Branching on symmetry in a 2-RDM bound: one N–Cl σ bond and one lone pair of chloramine with its N–Cl bond stretched to 3.10 Å

Chloramine (ClH₂N, SMILES NCl), with its N–Cl bond stretched from 1.75 to 3.10 Å. Its heavy atoms lie in the xy plane. We keep 4 electrons in 6 localized RHF/def2-SVP orbitals, and freeze the other 22. Filled in the mean field: 1 = pz(Cl), 2 = σ(N–Cl). Empty: 3 = σ*(N–Cl), 4 = outer hybrid(Cl), 5 = outer dz²(Cl), 6 = outer hybrid′(Cl). Outer orbitals lie beyond the valence shells.

H = Σ h_pq E_pq + ½ Σ (pq|rs)(E_pq E_rs − δ_qr E_ps), where E_pq = a_p†a_q + b_p†b_q, and a and b annihilate up and down electrons. Our bounds are for this finite model, defined by these rounded integrals, with h_pq = h_qp, (pq|rs) = (qp|rs) = (rs|pq) and all others zero. Repulsion integrals under 8 were replaced by their mean field. All energies are in millihartree.
h11 = −1647, h22 = −1463, h33 = −1165, h44 = −599, h55 = −670, h66 = −499, h14 = 91, h16 = 219, h23 = 294, h25 = 14, h35 = 22, h46 = 112
(11|11) = 530, (11|22) = 369, (11|33) = 268, (11|44) = 528, (11|55) = 551, (11|66) = 509, (22|22) = 387, (22|33) = 366, (22|44) = 397, (22|55) = 405, (22|66) = 376, (33|33) = 492, (33|44) = 285, (33|55) = 291, (33|66) = 273, (44|44) = 581, (44|55) = 556, (44|66) = 499, (55|55) = 611, (55|66) = 527, (66|66) = 526
(12|12) = 19, (13|13) = 10, (14|14) = 91, (15|15) = 109, (16|16) = 91, (23|23) = 169, (24|24) = 44, (25|25) = 43, (26|26) = 22, (34|34) = 21, (35|35) = 23, (36|36) = 13, (45|45) = 23, (46|46) = 25, (56|56) = 32
(11|14) = −58, (11|16) = −93, (11|23) = −135, (11|35) = −11, (11|46) = −22, (22|14) = −17, (22|16) = −63, (22|23) = −37, (22|25) = −14, (22|35) = 10, (22|46) = −30, (33|16) = −38, (33|23) = 112, (33|35) = 22, (33|46) = −16, (44|14) = −89, (44|16) = −84, (44|23) = −151, (44|25) = 12, (44|35) = −18, (44|46) = −30, (55|14) = −69, (55|16) = −106, (55|23) = −154, (55|35) = −15, (55|46) = −30, (66|14) = −33, (66|16) = −112, (66|23) = −138, (66|46) = −33
(12|13) = −14, (14|23) = 26, (14|25) = −27, (14|35) = 20, (14|46) = −9, (15|24) = 40, (15|26) = −25, (15|34) = −28, (15|36) = 21, (15|45) = −22, (15|56) = −40, (16|23) = 34, (16|25) = 14, (16|35) = −8, (16|46) = 14, (23|35) = 17, (23|46) = 19, (24|26) = −22, (24|34) = −30, (24|36) = 18, (24|45) = −8, (24|56) = −15, (25|35) = −29, (26|34) = 16, (26|36) = −17, (26|56) = 12, (34|36) = −13, (34|56) = 10, (36|56) = −10

We want a narrow window on the energy E of the lowest singlet. Does symmetry help more than further positivity conditions? The variational 2-RDM (two-electron reduced density matrix) lower bound, or bootstrap, is a semidefinite program. Its unknowns are the one- and two-body moments (expectation values), and it minimizes ⟨H⟩ under conditions that the true state meets. The moments that it finds, the minimizer, need not be those of any state. They can be taken real, and averaged over spin rotations and the changes of orbitals' signs that leave H unchanged. We start with the sum rules ⟨N⟩ = 4, ⟨E_pq N⟩ = 4⟨E_pq⟩ and ⟨S²⟩ = 0, and with ⟨O†O⟩ ≥ 0 for every O that removes two electrons (the P condition), adds two (Q) or moves one (G). Our plan from the start is to branch on a symmetry. In the first step we compare that with some cheap conditions, and then we set a target for the gap. At each later step we try further conditions, going on to larger ones, up to a limit, if none gains much. We shortlist them by their results, and from that list keep the cheapest that meets the target, or else the cheapest that gains at least half as much as the best.

For orbital 1, say, α1 = a1†a1, β1 = b1†b1, α1′ = 1 − α1, n1 = E11, m1 = 2 − n1, S1 is its spin, and s1 and d1 project on single and double occupation. A configuration lists the number of electrons in each orbital. The upper bound comes from a trial state, here the lowest singlet eigenvector, at −3984.425. Its main configurations, with their weights rounded down, are 220000 68.1%, 202000 22.8%, 211000 7.9%, 020020 0.16%, 020200 0.10%, 110110 0.10%. Numbers are computed in floating point unless they are called proved. Proved bounds are rounded outwards. Unproved energies and gains can be off by 1 in their last digit, as we round them so that they add up. Working uses the printed numbers, an expectation value given without working uses the unrounded moments, and a 0 may be a small number rounded.

Step 1. P, Q and G give −3985.754, which leaves a gap of 1.329. We show a few of the moments, rounded, in units of 10⁻⁴. We mostly pick ones that differ a lot from the trial state's, or that a test below depends on.
moment | meaning | trial state | minimizer
m1 | holes in pz(Cl) | 148 | 233
m2 | holes in σ(N–Cl) | 5454 | 5377
m2n3 | holes in σ(N–Cl) times electrons in σ*(N–Cl) | 10042 | 9903
S1·S3 | spin correlation of pz(Cl) and σ*(N–Cl) | 2 | −43
E32 | an electron from σ(N–Cl) to σ*(N–Cl) | 1412 | 1376
E42² | a pair from σ(N–Cl) to outer hybrid(Cl) | −88 | −318
E32m2 | an electron from σ(N–Cl) to σ*(N–Cl), times holes in σ(N–Cl) | −1916 | −1866
Against the trial state, the minimizer changes the terms of H that move no electrons by +1.74. Among the others, it saves most on moving an electron from σ(N–Cl) to σ*(N–Cl) (−1.20), then a pair from σ(N–Cl) to outer hybrid(Cl) (−1.01), then a pair from σ(N–Cl) to outer dz²(Cl) (−0.82).

To find the numbered tests, we scan thousands of simple inequalities at the minimizer, and pick a few that it breaks, favouring short ones with a large estimated gain.

Erdahl's T2 condition is ⟨O†O + OO†⟩ ≥ 0 for any sum O of products of a creator followed by two annihilators. The three-body terms cancel.
(1) This tests the amplitude for moving an electron from σ(N–Cl) to σ*(N–Cl) with the T2 operators u = b2†a2a3, v = b3†a2a3 and w = b1†a1a3, writing (u,v) for ⟨u†v + vu†⟩.
(u,u) = ⟨α2β2′α3 + α2′β2α3′⟩ = ⟨α2′ − α2′β2′ − α2′α3 + β2′α3⟩ = 2689 − 2282 − 2676 + 2275 = 6
(v,v) = ⟨α2α3β3′ + α2′α3′β3⟩ = ⟨α3 − α2′α3 + α2′β3 − α3β3⟩ = 2711 − 2676 + 2275 − 2290 = 20
(w,w) = ⟨α1β1′α3 + α1′β1α3′⟩ = ⟨α1′ − α1′β1′ − α1′α3 + β1′α3⟩ = 116 − 61 − 66 + 37 = 26
(u,v) = ⟨b3†b2α2′ − b3†b2α3⟩ = −933 − (−966) = 33
(u,w) = ⟨−a1†b2†b1a2⟩ = 2
(v,w) = ⟨−a1†b3†b1a2⟩ = −36
For O = 2u − 2v − w, (O,O) = 4(6) + 4(20) + 26 − 8(33) − 4(2) + 4(−36) = −286, which is impossible. The trial state gives 21.4.

T1 is like T2, but for products of three annihilators. T2′ extends T2 by letting each of its two squares add its own single annihilators, on any of the same orbitals, to O. Braces limit O to some orbitals. Three sets in braces give the orbitals for each of O's three factors. Doublet or quartet limits O to that spin. We can ask that a few orbitals have a positive reduced density matrix, with only the electron numbers and spins that the other orbitals can complete. Its higher moments are new unknowns, shared with any other condition on those orbitals.
A condition's cost is its number of Lagrange multipliers: one for an equation or inequality, and r(r + 1)/2 for each spin block with r rows, which makes 2034 for P, Q and G. Its least eigenvalue is that of its matrix at the current minimizer, in the moments' units, with a row for each distinct product of operators. Its gain is the rise in the bound when we add it and solve again. A density matrix has a row for each allowed state. Higher moments are chosen to make the least eigenvalue as large as possible, even where kept conditions share them.
To search for good orbitals for a type of condition, we estimate the gains of many choices, solve with up to three of the most promising, and list the best. Other candidates may just take the orbitals of a numbered test. In all we solve with 10 conditions, and list 5.
condition | cost | least eigenvalue | gain
T2′ on {2,3}†{2}{3} | 39 | −21 | 0.218
density matrix of {1,2,3} | 91 | −3.8 | 0.329
T1 on {1,2,3,4} | 220 | −15 | 0.075
quartet T2 on {1,2,3,5} | 300 | −39 | 0.318
T2 on {1,2,3} | 423 | −37 | 0.276

Now consider symmetry. Every term of H changes the number of electrons in {1,4,6} by an even amount, so an eigenstate can be taken to have a definite parity there, which is that of the number of singly occupied orbitals.
{1,4,6} is even in the trial state, which requires four inequalities. The minimizer does worst on −s1 + s4 + s6 ≥ 0, with ⟨−s1 + s4 + s6⟩ = −110 + 12 + 13 = −85, which shows that it mixes in the other parity.

We can add the density matrix of such a set with both parities, or branch: solve once with only its even states and once with only its odd ones, and take the lower of the two bounds.
orbitals | both parities | even | odd | gain
{1,4,6} | −3985.716 | −3985.393 | −3953.308 | 0.361
As planned, we branch on {1,4,6}, which gains more than the best of the conditions above, though we put a low cap on their cost. The density matrix with both parities already gives 0.038 of that gain. Adding all of T1 instead would gain 0.355 at a cost of 2695. The odd branch is already above the trial state, so only the even one needs more work, and its gap is 0.968. We set a target of 0.2. From now on, a density matrix keeps only the states that can occur in that branch.

Step 2.
moment | meaning | trial state | minimizer
m2 | holes in σ(N–Cl) | 5454 | 5410
n3 | electrons in σ*(N–Cl) | 5427 | 5384
m2n3 | holes in σ(N–Cl) times electrons in σ*(N–Cl) | 10042 | 9966
E42² | a pair from σ(N–Cl) to outer hybrid(Cl) | −88 | −188
E61E32 | electrons from pz(Cl) to outer hybrid′(Cl) and from σ(N–Cl) to σ*(N–Cl) | −286 | −358

The negative eigenvalues of the whole T1 matrix, over spin orbitals, add up to −62 in those units, with most weight on products of the orbitals 123 (21%), 223 (11%), 114 (11%) and 115 (11%). Those of T2 add up to −773, led by 1†23 (6%), 3†23 (4%), 2†23 (3%) and 1†12 (3%).

(2) This tests the amplitude for moving an electron from σ(N–Cl) to σ*(N–Cl) with the T2 operators u = b2†a2a3 and v = b3†a2a3.
(u,u) = ⟨α2β2′α3 + α2′β2α3′⟩ = ⟨α2′ − α2′β2′ − α2′α3 + β2′α3⟩ = 2705 − 2300 − 2692 + 2291 = 4
(v,v) = ⟨α2α3β3′ + α2′α3′β3⟩ = ⟨α3 − α2′α3 + α2′β3 − α3β3⟩ = 2692 − 2692 + 2291 − 2288 = 3
(u,v) = ⟨b3†b2α2′ − b3†b2α3⟩ = −948 − (−957) = 9
For O = u − v, (O,O) = 4 + 3 − 2(9) = −11, which is impossible. The trial state gives 0.2.

We solve with 15 conditions, and list 8.
condition | cost | least eigenvalue | gain
(2) with any coefficients | 3 | −5.0 | 0.078
(2) for every choice of orbitals | 15 | – | 0.078
quartet T1 on {1,2,3,4,5} | 55 | 1.3 | 0.000
density matrix of {1,2,3} | 80 | −1.9 | 0.272
T1 on {1,2,3,5} | 220 | −4.5 | 0.026
density matrices of {1,2,3}, {2,3,4} and {2,3,6} | 240 | −1.9 | 0.276
T2 on {1,2,3,4}†{2}{1,3,6} | 378 | −6.7 | 0.168
quartet T2 on {1,2,3,4,6}†{1,3,5}{2,3,5} | 465 | −9.7 | 0.175
We keep the density matrix of {1,2,3}, and the gap falls to 0.696.

Step 3.
moment | meaning | trial state | minimizer
m2 | holes in σ(N–Cl) | 5454 | 5393
m1n5 | holes in pz(Cl) times electrons in outer dz²(Cl) | 121 | 130
m2n3 | holes in σ(N–Cl) times electrons in σ*(N–Cl) | 10042 | 9940
E52² | a pair from σ(N–Cl) to outer dz²(Cl) | −83 | −245
E54² | a pair from outer hybrid(Cl) to outer dz²(Cl) | 39 | 42

The negative eigenvalues of T1 add up to −35, led by 123 (21%), 115 (11%), 234 (8%) and 235 (7%). Those of T2 add up to −505, led by 5†23 (4%), 2†12 (4%), 3†23 (4%) and 1†23 (4%).

(3) This tests the amplitude for moving a pair from outer hybrid(Cl) to outer dz²(Cl) with the T2 operators u = b4†a1a5, v = b5†a1a4, w = b6†a1a5 and x = b5†a1a6.
(u,u) = ⟨α1β4′α5 + α1′β4α5′⟩ = ⟨α5 + α1′β4 − α1′α5 − β4α5⟩ = 39 + 19 − 38 − 4 = 16
(v,v) = ⟨α1α4β5′ + α1′α4′β5⟩ = ⟨α4 − α1′α4 + α1′β5 − α4β5⟩ = 29 − 26 + 27 − 4 = 26
(w,w) = ⟨α1α5β6′ + α1′α5′β6⟩ = ⟨α5 − α1′α5 + α1′β6 − α5β6⟩ = 39 − 38 + 15 − 2 = 14
(x,x) = ⟨α1β5′α6 + α1′β5α6′⟩ = ⟨α6 + α1′β5 − α1′α6 − β5α6⟩ = 24 + 27 − 23 − 2 = 26
(u,v) = ⟨−a5†b5†b4a4⟩ = −21
(u,w) = ⟨b6†b4α1′ − b6†b4α5⟩ = −3 − (−2) = −1
(u,x) = ⟨−a6†b4†b5a5⟩ = 1
(v,w) = ⟨−a4†b6†b5a5⟩ = 1
(v,x) = ⟨a6†a4 − a6†a4α1′ − a6†a4β5⟩ = −3 − (−2) − (−2) = 1
(w,x) = ⟨−a6†b6†b5a5⟩ = −19
For O = 10u + 8v − 5w − 4x, (O,O) = 100(16) + 64(26) + 25(14) + 16(26) + 160(−21) − 100(−1) − 80(1) − 80(1) − 64(1) + 40(−19) = −214, which is impossible. The trial state gives 76. Mixing in 214/290 ≈ 74% of the trial state would repair it, so alone it can close at most that much of the gap.

A triangle inequality says that the probabilities of an occupation pattern on three spin orbitals and of its opposite have a nonnegative sum.
We solve with 27 conditions, and list 12. From a long list like this one we also drop some at random, but never the best of all.
condition | cost | least eigenvalue | gain
(3) alone | 1 | – | 0.017
density matrices of {1,4,5}, {2,3,5} and {4,5,6} | 209 | −1.1 | 0.104
T2 on {4,5,6}†{1}{4,5,6} | 216 | −1.1 | 0.022
T1 on {2,3,4,5} | 220 | −1.4 | 0.008
T1 on {2,3}{1,4,6}{2,3,5} | 345 | −4.6 | 0.062
all triangle inequalities | 440 | 0.93 | 0.000
quartet T2 on {3,4,5}†{1,4,5,6}{2,4,5,6} | 465 | −1.9 | 0.041
T1 on {1,2,3,4,5} | 875 | −2.1 | 0.018
T2 on {2,3,5}†{2,3,6}{1,2,3,4} | 2208 | −6.4 | 0.089
all of T1 | 2695 | −5.1 | 0.147
quartet T2 on {2,3,4,5,6}†{1,3,4,5,6}{2,3,4,5,6} | 2850 | −6.9 | 0.257
T2′ on {1,4,5,6} | 2928 | −1.9 | 0.070
We keep all of T1, and the gap falls to 0.549.

Step 4. The unit is now 10⁻⁵.
moment | meaning | trial state | minimizer
d5 | outer dz²(Cl) doubly occupied | 243 | 266
m2 | holes in σ(N–Cl) | 54536 | 54144
m2n3 | holes in σ(N–Cl) times electrons in σ*(N–Cl) | 100419 | 99745
S1·S5 | spin correlation of pz(Cl) and outer dz²(Cl) | −147 | −164
E52² | a pair from σ(N–Cl) to outer dz²(Cl) | −826 | −1993
Against the trial state, the minimizer changes the terms of H that move no electrons by +0.11. Among the others, it saves most on moving a pair from σ(N–Cl) to outer dz²(Cl) (−0.50), then a pair from σ(N–Cl) to outer hybrid(Cl) (−0.30), then two electrons from pz(Cl) and σ(N–Cl) to σ*(N–Cl) and outer hybrid′(Cl) (−0.24).

The negative eigenvalues of T2 add up to −2522, led by 5†15 (4%), 2†23 (3%), 2†12 (3%) and 4†26 (3%).

(4) This tests the amplitude for moving an electron from pz(Cl) to outer hybrid′(Cl) with the T2 operators u = b5†a1a5, v = b4†a1a4, w = b6†a1a6 and x = b5†a5a6.
(u,u) = ⟨α1α5β5′ + α1′α5′β5⟩ = ⟨α5 − α1′α5 + α1′β5 − α5β5⟩ = 386 − 374 + 265 − 266 = 11
(v,v) = ⟨α1α4β4′ + α1′α4′β4⟩ = ⟨α4 − α1′α4 + α1′β4 − α4β4⟩ = 287 − 262 + 191 − 164 = 52
(w,w) = ⟨α1α6β6′ + α1′α6′β6⟩ = ⟨α6 − α1′α6 + α1′β6 − α6β6⟩ = 233 − 223 + 156 − 144 = 22
(x,x) = ⟨α5β5′α6 + α5′β5α6′⟩ = ⟨β5 − α5β5 + α5α6 − β5α6⟩ = 386 − 266 + 28 − 18 = 130
(u,v) = ⟨−a4†b5†b4a5⟩ = 29
(u,w) = ⟨−a5†b6†b5a6⟩ = 10
(u,x) = ⟨−a6†a1α5 + a6†a1β5⟩ = −(−11) + 3 = 14
(v,w) = ⟨−a4†b6†b4a6⟩ = −1
(v,x) = 0
(w,x) = ⟨−a5†b6†b5a1⟩ = −14
For O = 6u − 3v − 3w − x, (O,O) = 36(11) + 9(52) + 9(22) + 130 − 36(29) − 36(10) − 12(14) + 18(−1) + 6(0) + 6(−14) = −482, which is impossible. The trial state gives 246.

We solve with 8 conditions, and list 5.
condition | cost | least eigenvalue | gain
T2 on {1,4,5} | 423 | −7.1 | 0.015
density matrices of {1,4,5,6} and {2,4,5,6} | 523 | −2.1 | 0.141
T2 on {4,5,6}†{1,5}{4,5,6} | 681 | −9.7 | 0.046
T2 on {3,4,5,6}†{1,6}{1,2,4,5,6} | 2486 | −14 | 0.083
quartet T2 on {2,3,4,5,6}†{1,3,4,5,6}{2,3,4,5,6} | 2850 | −30 | 0.178
We keep the density matrices of {1,4,5,6} and {2,4,5,6}, and the gap falls to 0.408.

Step 5. The unit is now 10⁻⁴.
moment | meaning | trial state | minimizer
m2 | holes in σ(N–Cl) | 5454 | 5414
m2n3 | holes in σ(N–Cl) times electrons in σ*(N–Cl) | 10042 | 9974
E52² | a pair from σ(N–Cl) to outer dz²(Cl) | −83 | −182
E32m2 | an electron from σ(N–Cl) to σ*(N–Cl), times holes in σ(N–Cl) | −1916 | −1900
E61E32 | electrons from pz(Cl) to outer hybrid′(Cl) and from σ(N–Cl) to σ*(N–Cl) | −286 | −322

The negative eigenvalues of T2 add up to −221, led by 4†26 (4%), 6†34 (4%), 2†23 (4%) and 4†36 (4%).

(5) This tests the amplitude for moving an electron from σ(N–Cl) to σ*(N–Cl) with the T2 operators u = b2†a2a3, v = b3†a2a3, w = b4†a2a6 and x = b6†a2a4.
(u,u) = ⟨α2β2′α3 + α2′β2α3′⟩ = ⟨α2′ − α2′β2′ − α2′α3 + β2′α3⟩ = 2707 − 2301 − 2694 + 2294 = 6
(v,v) = ⟨α2α3β3′ + α2′α3′β3⟩ = ⟨α3 − α2′α3 + α2′β3 − α3β3⟩ = 2696 − 2694 + 2294 − 2289 = 7
(w,w) = ⟨α2β4′α6 + α2′β4α6′⟩ = ⟨α6 + α2′β4 − α2′α6 − β4α6⟩ = 23 + 10 − 9 − 0 = 24
(x,x) = ⟨α2α4β6′ + α2′α4′β6⟩ = ⟨α4 − α2′α4 + α2′β6 − α4β6⟩ = 28 − 14 + 8 − 0 = 22
(u,v) = ⟨b3†b2α2′ − b3†b2α3⟩ = −950 − (−956) = 6
(u,w) = ⟨−a3†b4†b2a6⟩ = 5
(u,x) = ⟨−a3†b6†b2a4⟩ = 5
(v,w) = ⟨−a6†b3†b4a3⟩ = 2
(v,x) = ⟨−a3†b6†b3a4⟩ = 2
(w,x) = ⟨−a6†b6†b4a4⟩ = −15
For O = 3u − 2v − w − x, (O,O) = 9(6) + 4(7) + 24 + 22 − 12(6) − 6(5) − 6(5) + 4(2) + 4(2) + 2(−15) = −18, which is impossible. The trial state gives 16.5.

We solve with 9 conditions, and list 6.
condition | cost | least eigenvalue | gain
(5) with any coefficients | 10 | −1.3 | 0.006
T2 on {2,3,4,6}†{2}{3,4,6} | 378 | −1.6 | 0.006
all triangle inequalities | 440 | 2.0 | 0.000
T2 on {2,3,4,6} | 2380 | −2.3 | 0.009
T2 on {4,5,6}†{1,2,3}{1,4,5,6} | 2976 | −3.2 | 0.025
T2′ on {3,4,5,6}†{1,2,3}{1,3,4,5,6} | 7962 | −4.0 | 0.170
We keep T2′ on {3,4,5,6}†{1,2,3}{1,3,4,5,6}, and the gap falls to 0.238.

Step 6. The unit is now 10⁻⁵.
moment | meaning | trial state | minimizer
m2 | holes in σ(N–Cl) | 54536 | 54311
n3 | electrons in σ*(N–Cl) | 54272 | 54070
m2n3 | holes in σ(N–Cl) times electrons in σ*(N–Cl) | 100419 | 100045
E41E32 | electrons from pz(Cl) to outer hybrid(Cl) and from σ(N–Cl) to σ*(N–Cl) | −2371 | −2668
E61E32 | electrons from pz(Cl) to outer hybrid′(Cl) and from σ(N–Cl) to σ*(N–Cl) | −2858 | −3209

The negative eigenvalues of T2 add up to −1089, led by 3†23 (5%), 2†23 (5%), 5†23 (5%) and 2†12 (4%).

(6) This tests the amplitude for moving an electron from σ(N–Cl) to σ*(N–Cl) with the T2 operators u = b2†a2a3, v = b3†a2a3 and w = b5†a2a3.
(u,u) = ⟨α2β2′α3 + α2′β2α3′⟩ = ⟨α2′ − α2′β2′ − α2′α3 + β2′α3⟩ = 64
(v,v) = ⟨α2α3β3′ + α2′α3′β3⟩ = ⟨α3 − α2′α3 + α2′β3 − α3β3⟩ = 57
(w,w) = ⟨α2α3β5′ + α2′α3′β5⟩ = ⟨α3 − α2′α3 + α2′β5 − α3β5⟩ = 47
(u,v) = ⟨b3†b2α2′ − b3†b2α3⟩ = 60
(u,w) = ⟨b5†b2α2′ − b5†b2α3⟩ = −17
(v,w) = ⟨b5†b3α2′ − b5†b3α3⟩ = 7
For O = 3u − 3v + w, (O,O) = 9(64) + 9(57) + 47 − 18(60) + 6(−17) − 6(7) = −88, which is impossible. The trial state gives 46.

condition | cost | least eigenvalue | gain
(6) with any coefficients | 6 | −4.6 | 0.004
density matrix of {2,3,5} | 49 | −10 | 0.016
density matrices of {1,2,4}, {1,2,5}, {1,2,6} and {2,3,5} | 289 | −10 | 0.071
T2 on {4,5,6}†{1,2,3}{1,4,5,6} | 2976 | 0.23 | 0.000
quartet T2 | 4095 | −24 | 0.036
The last addition has cut the gain of T2 on {4,5,6}†{1,2,3}{1,4,5,6} from 0.025 to 0.000. We keep the density matrices of {1,2,4}, {1,2,5}, {1,2,6} and {2,3,5}, and the gap falls to 0.167.

That meets the target. Without branching, the same additions and the density matrix of {1,4,6} with both parities would leave 0.224. For comparison, the even branch would leave 0.777 with all of T1 at a cost of 2695, or 0.039 with all of T2′ at a cost of 30201.

For the conditions that we kept, the Lagrange multipliers write H as a constant plus terms with nonnegative expectation values (a sum-of-squares certificate, too long to print). Rounding them and the trial state, checking in exact arithmetic and rounding the result outwards proves that the odd branch is at least −3953.308, and that −3984.593 ≤ E ≤ −3984.425.
Evaluating the certificate in the trial state shows where the remaining gap is, rounded so as to add up: 0.006 in P, 0.077 in G, 0.005 in the density matrix of {1,2,3}, 0.025 in all of T1, 0.008 in the density matrices of {1,4,5,6} and {2,4,5,6}, 0.027 in T2′ on {3,4,5,6}†{1,2,3}{1,3,4,5,6} and 0.019 in the density matrices of {1,2,4}, {1,2,5}, {1,2,6} and {2,3,5}. The other conditions have under 0.001 each.